The anatomy of a DQG certificate for triplet CuN, (12e, 8o)

The bond length is set to 1.76 Å. H is the Coulomb Hamiltonian of 12 electrons in the 8 natural orbitals of a ³A₂ CASSCF/cc-pVTZ solution, with 12 inner orbitals (7 a₁, 1 a₂, 2 b₁, 2 b₂) kept full. This finite model is defined by its integrals in double precision, and its lower bounds say nothing about the continuum.

Orbitals (C2v labels; main atomic weights):
1 (a₁): N 2sσ
2 (b₁), 3 (b₂): Cu 3dπ
4 (a₁): σ; N 2p 57%, Cu 4s 35%
5 (a₁): σ; Cu 3d 77%, N 2p 19%
6 (b₁), 7 (b₂): N 2pπ
8 (a₁): σ*; Cu 4s 55%, N 2p 22%

The determinant Φ with occupations |22222110⟩ and unpaired spins up lies at −1693.2973 hartree. E is H's lowest triplet eigenvalue, in millihartree (mEh) from there, and −E will be called the correlation energy. Which spin and symmetry blocks of the D, Q and G conditions carry the lower bound, and which squares hold its slack?

Energy bounds are rounded outwards (lower ones down, upper ones up). The gaps and percentages that follow come from the printed numbers, except the channels' shares in Φ and Ψ, which are rounded to add up to 100%.

⟨H⟩ is linear in the one- and two-electron density matrices (the moments), so its minimum under conditions that every state obeys is a lower bound, here certified in interval arithmetic. The minimizing moments are called the optimum. With annihilators a, occupations n = a†a and their total N, ⟨B†B⟩ ≥ 0 for any linear combination B of monomials aa (D), a†a† (Q) or a†a (G). For aaa (T1) or a†aa (T2), the three-electron terms cancel in ⟨B†B + BB†⟩ ≥ 0. T2′ is ⟨B†B + CC†⟩ ≥ 0, where C is of type a†aa and B adds single annihilators to it. The moments are averaged over the triplet (Φ's and Ψ's below, too), and obey the sum rules ⟨S²⟩ = 2 and ⟨X(N − 12)⟩ = 0 for X = 1 or a†a. So the 12 electrons form 20 singlet and 46 triplet pairs, and the 4 holes 2 and 4. The singlet operators are P(p,q) = (a_p↑a_q↓ + a_q↑a_p↓)/√2, P(p,p) = a_p↑a_p↓ and C(p,q) = (a†_p↑a_q↑ + a†_p↓a_q↓)/√2, and the triplets are represented by R(p,q) = a_p↑a_q↑ and M(p,q) = a†_p↑a_q↓. Each condition thus splits into a singlet and a triplet channel, which are matrices with a row for each operator.

Full CI (96 ³A₂ functions) gives a state Ψ with the leading weights |22222110⟩ 0.913, |22220112⟩ 0.023, |22202112⟩ 0.015, |21221211⟩ 0.013, |22121121⟩ 0.013, |22212111⟩ 0.0063 and occupations 1.999, 1.979, 1.979, 1.955, 1.914, 1.021, 1.021, 0.132. Ψ proves E ≤ −66.614 and is numerically exact, so a lower bound's gap to that is its own slack. DQG gives E ≥ −75.73 in 0.1 s, a gap of 9.116 mEh, or 14% of the correlation energy.

The multipliers found write H − L = Σ w B†B, with L the bound and w ≥ 0 in mEh, up to the sum rules and the spin average. So in Φ the squares add up to −L = 75.73 mEh. These are the largest, with the leading terms of each normalized B (all such details are uncertified).
block | terms of B that annihilate Φ | its other terms | w | ⟨B†B⟩ in Φ | product
G singlet A₁ | 0.46 C(5,8) + 0.28 C(2,6) − 0.28 C(3,7) + … | −0.30 C(6,6) − 0.30 C(7,7) − 0.27 C(1,1) + 0.26 C(2,2) + 0.26 C(3,3) + … | 1254 | 0.029 | 36.4
Q singlet A₁ | 0.53 P†(5,5) + 0.44 P†(2,2) + 0.44 P†(3,3) + … | 0.14 P†(8,8) | 583 | 0.018 | 10.5
Q singlet A₁ | 0.56 P†(5,5) − 0.48 P†(2,2) − 0.48 P†(3,3) + … | 0.10 P†(8,8) | 495 | 0.0097 | 4.80
G triplet A₁ | 0.61 M(1,8) + 0.50 M(4,8) − 0.37 M(1,4) + … | −0.08 M(8,4) − 0.03 M(6,6) − 0.03 M(7,7) − 0.01 M(8,5) + 0.01 M(6,2) + … | 566 | 0.0076 | 4.30
That is 74% of the sum.

In Ψ they add up to the gap, and the bound would be exact if every B annihilated Ψ. These are the largest there.
block | terms of B that annihilate Φ | its other terms | w | ⟨B†B⟩ in Ψ | product
G singlet A₁ | 0.46 C(5,8) + 0.28 C(2,6) − 0.28 C(3,7) + … | −0.30 C(6,6) − 0.30 C(7,7) − 0.27 C(1,1) + 0.26 C(2,2) + 0.26 C(3,3) + … | 1254 | 0.0024 | 3.01
G singlet B₁ | 0.67 C(6,8) + 0.59 C(2,5) + 0.38 C(1,6) + … | −0.09 C(6,5) + 0.08 C(6,4) + 0.04 C(8,6) + … | 73.0 | 0.0090 | 0.657
G singlet B₂ | 0.67 C(7,8) − 0.59 C(3,5) + 0.38 C(1,7) + … | −0.09 C(7,5) + 0.08 C(7,4) + 0.04 C(8,7) + … | 73.0 | 0.0090 | 0.657
G triplet A₁ | 0.48 M(1,1) + 0.40 M(8,8) + 0.39 M(5,8) + … | −0.05 M(8,5) + 0.04 M(8,4) + 0.03 M(6,6) + 0.03 M(7,7) − 0.01 M(6,2) + … | 288 | 0.0019 | 0.547
That is 53% of the sum.

Each channel's share of those two sums, over all its squares before rounding, and the bound without it:
channel | rows | in Φ | in Ψ | E ≥ without it | factor on the gap
D singlet | 36 | < 1% | 1% | −75.76 | ×1.00
D triplet | 28 | < 1% | < 1% | −75.73 | ×1.00
Q singlet | 36 | 30% | 19% | −170.7 | ×11.4
Q triplet | 28 | 7% | 8% | −94.2 | ×3.03
G singlet | 64 | 54% | 56% | −413 | ×38.0
G triplet | 64 | 9% | 16% | −80.84 | ×1.56

Without the G singlet, the optimum violates G, for example on orbitals 7 [N 2pπ] and 8 [σ*]. For B = a†₇↑a₈↑, B†B = (1−n₇↑)n₈↑ = n₈↑ − n₇↑n₈↑ has the mean 0.028 in Ψ, but −0.042 in that optimum.

Without the Q singlet, the optimum violates Q, for example on orbital 6 [N 2pπ]. For B = a†₆↑a†₆↓, B†B = (1−n₆↑)(1−n₆↓) = 1 − n₆↑ − n₆↓ + n₆↑n₆↓ has the rounded mean 0.000 in Ψ, but −0.044 in that optimum.

Without the Q triplet, the optimum violates Q, for example on orbitals 5 [σ] and 8 [σ*]. For B = a†₅↑a†₈↑, B†B = (1−n₅↑)(1−n₈↑) = 1 − n₅↑ − n₈↑ + n₅↑n₈↑ has the mean 0.001 in Ψ, but −0.008 in that optimum.

Without the G triplet, the optimum violates G, for example on orbitals 4 [σ] and 8 [σ*]. Take B₁ = a†₈↑a₄↓ and B₂ = a†₄↑a₈↓.
rounded mean of | Ψ | optimum
B₁†B₁ = n₄↓(1−n₈↑) = n₄↓ − n₄↓n₈↑ | 0.931 | 0.903
B₂†B₂ = (1−n₄↑)n₈↓ = n₈↓ − n₄↑n₈↓ | 0.019 | 0.025
B₁†B₂ = a†₄↓a₈↑a†₄↑a₈↓ = −a†₄↑a†₄↓a₈↓a₈↑ | 0.117 | 0.220
In the last column the cross term's size exceeds the Cauchy–Schwarz limit √(0.903×0.025) = 0.150. For B = B₁ − 3B₂, ⟨B†B⟩ = 0.903 + 9×0.025 − 6×0.220 = −0.192, against 0.400 in Ψ.

Dropping a single symmetry block of G gives these lower bounds, and factors on the gap.
symmetry | rows | singlet | triplet
A₁ | 24 | −411 (×37.8) | −80.84 (×1.56)
A₂ | 8 | −75.79 (×1.01) | −75.73 (×1.00)
B₁ | 16 | −76.91 (×1.13) | −75.73 (×1.00)
B₂ | 16 | −76.91 (×1.13) | −75.73 (×1.00)

Adding three-index channels to DQG, one at a time:
added | rows | E ≥ | gap closed | seconds
T1 doublet | 168 | −75.07 | 7.2% | 0.2
T1 quartet | 56 | −75.73 | 0% | 0.1
T2′ doublet | 520 | −67.347 | 92% | 1.2
T2′ quartet | 224 | −72.94 | 31% | 0.3
all four | 968 | −67.347 | 92% | 1.5